Weighted clusters for the spin-1/2 XXZ model on the hyperhoneycomb lattice, J = (1, 1), Δ = 0.5

Spins 1/2 sit on the infinite hyperhoneycomb lattice (the three-coordinated net (10,3)-b). Its 3D cell has four sites (A1 to A4), and A2(0,1,0) is A2 shifted by (0,1,0) cells. Each cell's six bonds form two symmetry classes:
class 1, J₁ = 1: A1–A4, A2–A3 (making dimers)
class 2, J₂ = 1: A1–A2, A1–A2(0,1,0), A3–A4(0,0,−1), A3–A4(1,0,−1) (making chains)
H = Σ J (SˣᵢSˣⱼ + SʸᵢSʸⱼ + Δ SᶻᵢSᶻⱼ) counts each bond once, with Δ = 0.5 and ħ = 1. Bound the ground-state energy per site, e.

Bounds are rounded outwards (lower ones down, upper ones up). Unless stated otherwise, gaps and percentages come from the printed numbers.

Let t₁, t₂ be the means of ⟨SˣSˣ + SʸSʸ⟩ over each class and z₁, z₂ those of ⟨SᶻSᶻ⟩ over each class. Then e = 0.5 t₁ + t₂ + 0.25 z₁ + 0.5 z₂. One bond splits by its total Sᶻ, with levels −0.625, 0.375, 0.125. Term by term, e ≥ −(3/2) × 0.625 = −0.9375.

Any state bounds e from above. These repeat a unit along the given cell vectors, perhaps with commuting or disjoint gates on top, so that interval arithmetic can evaluate them on the infinite lattice.
optimized unit | repeated by | e ≤
four unentangled spins | (1,0,0) (0,1,0) (0,0,1) | −0.375 + 10⁻⁶
four spins with 6 commuting gates exp(−iθSᶻSᶻ), one a bond, in local axes | (1,0,0) (0,1,0) (0,0,1) | −0.4641
one 12-site cluster | (1,2,0) (1,1,−1) (1,−1,0) | −0.4425
one 16-site cluster joined by four 4-site gates | (2,1,−2) (1,1,0) (1,−1,0) | −0.4721

For Anderson's cluster bound, spread one cell's total couplings, 2 for t₁, 4 for t₂, 1 for z₁ and 2 for z₂, over the matching terms in a cluster, to make an operator W. Averaged over its symmetry copies, ⟨W⟩ = 4e in the ground state, so e ≥ λ/4 for its lowest eigenvalue λ. The weights can be tuned, and other terms added with weights that cancel over equivalent places, since neither changes that average. These are six of 39 clusters tried with tuned weights, each the best trade-off of bound and simplicity in its size range, except IV, picked as a weaker contrast:
I, a class-2 bond with three of its four neighbours: A1, A2, A3, A4, A1(0,−1,0)
II, a class-2 bond with its four neighbours and one further site: A1, A2, A3, A4, A1(0,−1,0), A2(0,1,0), A3(0,1,0)
III, a class-2 bond with its four neighbours and three further sites: A1, A2, A3, A4, A1(0,−1,0), A2(0,1,0), A3(0,1,0), A4(0,−1,0), A1(0,1,0)
IV, a class-1 bond with its four neighbours and four further sites: A1, A4, A2, A2(0,1,0), A3(0,0,1), A3(−1,0,1), A1(0,1,0), A1(0,−1,0), A4(1,0,0), A4(−1,0,0)
V, A1 with its three neighbours and eight further sites: A1, A4, A2, A2(0,1,0), A3, A3(0,1,0), A3(0,0,1), A3(−1,0,1), A1(0,1,0), A1(0,−1,0), A4(1,0,0), A4(−1,0,0)
VI, a class-1 bond with its four neighbours and eight further sites: A1, A4, A2, A2(0,1,0), A3(0,0,1), A3(−1,0,1), A1(0,1,0), A1(0,−1,0), A4(1,0,0), A4(−1,0,0), A3, A2(0,0,1), A3(0,1,0), A2(−1,0,1)

The table has certified lower bounds on e, with the number of free weights in brackets. The gap is from a row's best bound to the best trial state's energy, relative to that energy's magnitude, 0.4721.
cluster | sites | bonds by class | equal weights | tuned weights | added pair terms | added four-site terms | gap | seconds
I | 5 | 2+2 | −0.5705 | −0.5458 (4) | −0.5346 (8) | −0.5346 (13) | 13% | 0.1
II | 7 | 3+3 | −0.5496 | −0.5263 (8) | −0.5173 (24) | −0.5173 (158) | 9.6% | 0.9
III | 9 | 4+4 | −0.5362 | −0.5154 (12) | −0.5084 (48) | not run | 7.7% | 1
IV | 10 | 1+8 | −0.6458 | −0.5205 (2) | −0.5088 (4) | −0.5087 (6) | 7.8% | 1
V | 12 | 3+8 | −0.5596 | −0.5034 (8) | −0.4955 (30) | not run | 5.0% | 4
VI | 14 | 5+8 | −0.5242 | −0.4985 (4) | −0.4929 (12) | not run | 4.4% | 4
On VI, tuned weights close 49% of the gap from −0.5242 and added pair terms 11%.

Number the sites of VI from 1 to 14. Each row's terms share its weight evenly.
for | terms | equal weight | mean in a ground state of that W | tuned weight
t₁ | 1–2 | 0.4 | −0.285 | 1.4
t₁ | 3–11, 4–13, 5–12, 6–14 | 1.6 | −0.303 | 0.6
t₂ | 1–3, 1–4, 2–5, 2–6 | 2 | −0.247 | 3.4
t₂ | 3–8, 4–7, 5–9, 6–10 | 2 | −0.359 | 0.6
z₁ | 1–2 | 0.2 | −0.083 | 0.3
z₁ | 3–11, 4–13, 5–12, 6–14 | 0.8 | −0.091 | 0.7
z₂ | 1–3, 1–4, 2–5, 2–6 | 1 | −0.066 | 1.1
z₂ | 3–8, 4–7, 5–9, 6–10 | 1 | −0.130 | 0.9
Equal weights let t₂ be −0.359 on 3–8 but −0.247 on the equivalent 1–3. Tuning gives these two terms the weights 0.15 and 0.85, and both means become −0.290 in a mixture of the tuned W's lowest states. For total Sᶻ = 0, 1, 2, 3, 4, W's lowest levels are −1.9943, −1.9872, −1.9647, −1.9154, −1.7060, and no other sector goes below the least of them. With these rounded weights, interval Cholesky factorization proves W ≥ −1.9943, so e ≥ −0.4986. The table's −0.4985 comes from a separate certificate, with the weights tuned to seven decimals.

That optimum still tells apart operators that the lattice makes equivalent. Added terms equalize the sets (a), (b) and (c) in turn, each the best of up to four tried, using five of the eight further free weights.
set | added terms | mean just before its turn | weight
(a) | SˣSˣ + SʸSʸ on 1–5, 1–6, 2–3, 2–4 | 0.192 | −0.38
(a) | SˣSˣ + SʸSʸ on 1–11, 1–13, 2–12, 2–14 | 0.192 | −0.24
(a) | SˣSˣ + SʸSʸ on 7–13, 8–11, 9–12, 10–14 | 0.226 | 0.62
(b) | Sᶻ₁Sᶻ₅, Sᶻ₁Sᶻ₆, Sᶻ₂Sᶻ₃, Sᶻ₂Sᶻ₄ | 0.008 | −0.16
(b) | Sᶻ₁Sᶻ₁₁, Sᶻ₁Sᶻ₁₃, Sᶻ₂Sᶻ₁₂, Sᶻ₂Sᶻ₁₄ | 0.011 | −0.2
(b) | Sᶻ₇Sᶻ₁₃, Sᶻ₈Sᶻ₁₁, Sᶻ₉Sᶻ₁₂, Sᶻ₁₀Sᶻ₁₄ | 0.050 | 0.36
(c) | SˣSˣ + SʸSʸ on 1–9, 1–10, 2–7, 2–8 | −0.192 | 0.17
(c) | SˣSˣ + SʸSʸ on 3–13, 4–11, 5–14, 6–12 | −0.201 | −0.17
The eight earlier weights are now 1.03, 0.97, 3.1, 0.9, 0.56, 0.44, 1.39, 0.61. With this rounding, W ≥ −1.9721, so e ≥ −0.4931, a gain of 0.0055. With unrounded weights, the three steps bring 54%, 42% and 4% of the gain. The table's −0.4929 comes from a separate certificate, with all twelve free weights tuned to seven decimals.

The best lower bound is the table's entry for VI with added pair terms, whose certificate isn't printed. So −0.4929 ≤ e ≤ −0.4721, which is 0.0971 to 0.1179 below the unentangled state's −0.375. Quantum Monte Carlo on 1024 sites at temperature 1/40 gives an uncertified −0.4751 ± 0.0001, 86% of the way from the lower bound to the upper.
uncertified mean | optimum of cluster VI | best trial state | difference × coefficient in e
t₁ | −0.2855 | −0.2776 | 0.0040
t₂ | −0.2868 | −0.2765 | 0.0103
z₁ | −0.0841 | −0.0759 | 0.0021
z₂ | −0.0845 | −0.0757 | 0.0044
The last column adds up to 0.0208, which is cluster VI's gap.

Retuning cluster V, without added terms, at other values of Δ gives these bounds, beside its uncertified means:
Δ | e ≥ | t₁ | t₂ | z₁ | z₂
−0.1 | −0.4360 | −0.30 | −0.29 | −0.07 | −0.06
0.1 | −0.4563 | −0.30 | −0.29 | −0.08 | −0.07
0.3 | −0.4787 | −0.30 | −0.29 | −0.08 | −0.08
0.7 | −0.5311 | −0.29 | −0.28 | −0.10 | −0.10
0.9 | −0.5623 | −0.28 | −0.27 | −0.12 | −0.11
1.3 | −0.6478 | −0.22 | −0.21 | −0.17 | −0.17
Used as a trial state at another Δ, the original ground state has energy e + (0.5 z₁ + z₂)(Δ − 0.5), which can't be below that row's bound. Since e ≤ −0.4721, Δ = 1.3 gives 0.5 z₁ + z₂ ≥ (−0.6478 + 0.4721)/0.8 ≥ −0.220 and Δ = −0.1 gives 0.5 z₁ + z₂ ≤ (−0.4360 + 0.4721)/(−0.6) ≤ −0.060.